Bounds on the magnetization curve of the spin-1 Heisenberg antiferromagnet on a bond-depleted checkerboard lattice, J = (2/3, 1, 1/4, 1/3)

Spins 1 sit on an infinite checkerboard lattice with 1/3 of its bonds removed. Its 2D cell has eight sites (A1 to A4, B1 to B4), and B4(−1,0) is B4 shifted by (−1,0) cells. Each cell's 16 bonds form four symmetry classes:
class 1, J₁ = 2/3: A1–B4(−1,0), A2–B2(0,1), A3–B3(1,0), A4–B1(0,−1) (making dimers)
class 2, J₂ = 1: A1–A2, A1–A4, A2–A3, A3–A4 (making squares)
class 3, J₃ = 1/4: A1–B3, A2–B1, A3–B4, A4–B2 (making dimers)
class 4, J₄ = 1/3: A1–B1, A2–B4, A3–B2, A4–B3 (making dimers)
H = Σ J Sᵢ·Sⱼ − h Σ Sᶻᵢ counts each bond once, with ħ = 1. Bound the ground-state energy per site e at every h ≥ 0, and the field h* at which all spins become polarized.

Decimal bounds and ranges are rounded outwards (lower ends down, upper ends up). Gaps come from the rounded bounds.

Let c₁, c₂, c₃, c₄ be the mean of ⟨S·S⟩ over each class, and m that of ⟨Sᶻ⟩, which by site letter is m = (1/2)m(A) + (1/2)m(B). Then e = (1/3)c₁ + (1/2)c₂ + (1/8)c₃ + (1/6)c₄ − hm. A piece with total spin T has Tᶻ ≤ T, so any rising line under its levels, plotted against T, is an operator inequality in Tᶻ. Averaged over the piece's symmetry copies, it holds for these means in any state. S₁, S₂, … are a piece's spins as listed, and a sum of spins shares its letter with its quantum number.

The bond A1–B4(−1,0) has levels −2, −1, 1 at T = 0, 1, 2, so c₁ ≥ max[−2, m(A) + m(B) − 2, 2m(A) + 2m(B) − 3].
The bond A1–A2 likewise gives c₂ ≥ max[−2, 2m(A) − 2, 4m(A) − 3].
The bond A1–B3 likewise gives c₃ ≥ max[−2, m(A) + m(B) − 2, 2m(A) + 2m(B) − 3].
The bond A1–B1 likewise gives c₄ ≥ max[−2, m(A) + m(B) − 2, 2m(A) + 2m(B) − 3].
(a) On the triangle {A1, A2, B1}, T = S₁+S₂+S₃ gives S₁·S₂ + S₁·S₃ + S₂·S₃ = (1/2)T(T+1) − 3. Its lowest level for each T is −3, −2, 0, 3 at T = 0, 1, 2, 3, and Tᶻ averages to 2m(A) + m(B). So
  c₂ + c₃ + c₄ ≥ max[−3, 2m(A) + m(B) − 3, 4m(A) + 2m(B) − 4, 6m(A) + 3m(B) − 6].
(b) On the square {A1, A3, A2, A4} (opposite corners first), K = S₁+S₂, L = S₃+S₄ and T = K+L give K·L = (1/2)T(T+1) − (1/2)L(L+1) − (1/2)K(K+1). Its lowest level for each T is −6, −5, −3, 0, 4 at T = 0, 1, 2, 3, 4, and Tᶻ averages to 4m(A). So
  4c₂ ≥ max[−6, 4m(A) − 6, 8m(A) − 7, 12m(A) − 9, 16m(A) − 12].
(c) On the 5-site piece {A1, A4, B4(−1,0), A2, B1}, K = S₄+S₅, L = S₂+S₃+K and T = S₁+L give 2S₁·L + S₄·S₅ = T(T+1) − L(L+1) + (1/2)K(K+1) − 4. Its lowest level for each T is −6, −8, −9, −9, −1, 9 at T = 0, 1, 2, 3, 4, 5, and Tᶻ averages to 3m(A) + 2m(B). So
  2c₁ + 4c₂ + c₃ + 2c₄ ≥ max[−9, 24m(A) + 16m(B) − 33, 30m(A) + 20m(B) − 41].
(d) On the two-arm star {A1, B1, B4(−1,0)}, K = S₂+S₃ and T = S₁+K give S₁·K = (1/2)T(T+1) − (1/2)K(K+1) − 1. Its lowest level for each T is −2, −3, −1, 2 at T = 0, 1, 2, 3, and Tᶻ averages to m(A) + 2m(B). So
  c₁ + c₄ ≥ max[−3, 2m(A) + 4m(B) − 5, 3m(A) + 6m(B) − 7].

Minimizing e under these, with c₁ ≤ 1, c₂ ≤ 1, c₃ ≤ 1, c₄ ≤ 1, |m(A)| ≤ 1 and |m(B)| ≤ 1, gives a broken line:
h | optimal c₁, c₂, c₃, c₄ | optimal m(A), m(B) | e ≥
0 to 1/6 | −2, −3/2, −1, 1 | −1, 1 | −11/8
1/6 to 5/12 | −5/3, −3/2, −5/3, 1 | −2/3, 1 | −97/72 − (1/6)h
5/12 to 5/6 | −6/5, −3/2, −6/5, 3/10 | −1/5, 1 | −5/4 − (2/5)h
5/6 to 5/4 | −11/10, −3/2, −3/5, −1/10 | −1/10, 1 | −29/24 − (9/20)h
5/4 to 19/6 | −1, −3/2, −1/2, 0 | 0, 1 | −55/48 − (1/2)h
19/6 to 47/12 | −1/2, −5/4, 0, 1/4 | 1/4, 1 | −3/4 − (5/8)h
47/12 to 31/6 | 0, −3/4, 1/4, 1/2 | 1/2, 1 | −25/96 − (3/4)h
31/6 to 71/12 | 1/2, 0, 3/4, 3/4 | 3/4, 1 | 37/96 − (7/8)h
above 71/12 | 1, 1, 1, 1 | 1, 1 | 9/8 − h
As e is concave in h, and its slope is at least −1, only the corners need proof, each by a positive combination of the inequalities. For example:
  h = 0: e = (1/12)c₁ + (1/12)(−c₄) + (1/8)(2c₁ + 4c₂ + c₃ + 2c₄) ≥ −1/6 − 1/12 − 9/8 = −11/8
  h = 5/4: e = (1/24)(−m(B)) + (7/24)(c₁ − m(A) − m(B)) + (1/8)(c₂ + c₃ + c₄ − 2m(A) − m(B)) + (3/8)c₂ + (1/24)(c₁ + c₄ − 2m(A) − 4m(B)) ≥ −1/24 − 7/12 − 3/8 − 9/16 − 5/24 = −85/48
  h = 71/12: e = (7/4)(−m(B)) + (7/24)(c₁ − 2m(A) − 2m(B)) + (3/8)(c₂ − 4m(A)) + (1/8)(c₂ + c₃ + c₄ − 6m(A) − 3m(B)) + (1/24)(c₁ + c₄ − 3m(A) − 6m(B)) ≥ −7/4 − 7/8 − 9/8 − 3/4 − 7/24 = −115/24

Trial states give upper bounds. In the cone state the spins have azimuth 0° at A1, 180° at A2, 0° at A3, 180° at A4, 180° at B1, 180° at B2, 0° at B3, 0° at B4, advancing by 180° and 180° per cell along the axes, and one polar angle θ. So e ≤ −(7/8) sin²θ + (9/8) cos²θ − h cos θ, which is least at cos θ = (1/4)h, up to 1.
State 1 has each class-2 square at its lowest level with T = Tᶻ = 0, and the other spins up: c₁ = 0, c₂ = −3/2, c₃ = 0, c₄ = 0 and m = 1/2, so e ≤ −3/4 − (1/2)h.
State 2 has each class-2 square at its lowest level with T = Tᶻ = 1, shared equally by its sites, and the other spins up: c₁ = 1/4, c₂ = −5/4, c₃ = 1/4, c₄ = 1/4 and m = 5/8, so e ≤ −15/32 − (5/8)h.
State 3 has each class-2 square at its lowest level with T = Tᶻ = 2, shared equally by its sites, and the other spins up: c₁ = 1/2, c₂ = −3/4, c₃ = 1/2, c₄ = 1/2 and m = 3/4, so e ≤ −1/16 − (3/4)h.
State 4 has each class-2 square at its lowest level with T = Tᶻ = 3, shared equally by its sites, and the other spins up: c₁ = 3/4, c₂ = 0, c₃ = 3/4, c₄ = 3/4 and m = 7/8, so e ≤ 15/32 − (7/8)h.
State 5 has all spins up: c₁ = 1, c₂ = 1, c₃ = 1, c₄ = 1 and m = 1, so e ≤ 9/8 − h.

The pieces are added one at a time below. Gaps are relative to 0.875, the size of the trial energy at h = 0. The last column is what the inequalities allow once e is at most the trial energy, before that is rounded.
h | e ≥ from bonds | with (a) | with (b) | with (c) | with (d) | e ≤ | gap | m over its saturated value
0 | −2.250 | −1.875 | −1.688 | −1.375 | −1.375 | −0.875 (cone) | 57% | ≤ 0.59
1 | −2.250 | −1.938 | −1.750 | −1.667 | −1.659 | −1.250 (state 1) | 47% | ≤ 0.67
2 | −2.625 | −2.375 | −2.188 | −2.167 | −2.146 | −1.750 (state 1) | 45% | 0.21 to 0.76
3 | −3.125 | −2.875 | −2.688 | −2.683 | −2.646 | −2.343 (state 2) | 35% | 0.35 to 0.83
4 | −3.625 | −3.375 | −3.282 | −3.282 | −3.261 | −3.062 (state 3) | 23% | 0.46 to 0.91
5 | −4.250 | −4.125 | −4.032 | −4.032 | −4.011 | −3.906 (state 4) | 12% | 0.65 to 0.97

Above h = 71/12 the lower bound equals the polarized state's energy, so h* ≤ 71/12. The cone is lower than that state up to h = 4. Small tilts εu, with u = −5, 5, −5, 5, 1, 1, −1, −1 on A1, A2, A3, A4, B1, B2, B3, B4 and reversed with each step along the first or second axis, do better. As Σ(uᵢ − uⱼ)² is 144, 400, 64 and 144 by class, they change a cell's energy by ε²/2 times hΣSᵢuᵢ² − ΣJSᵢSⱼ(uᵢ − uⱼ)² = 104h − 560, which is negative for h < 70/13. So 5.384 ≤ h* ≤ 5.917.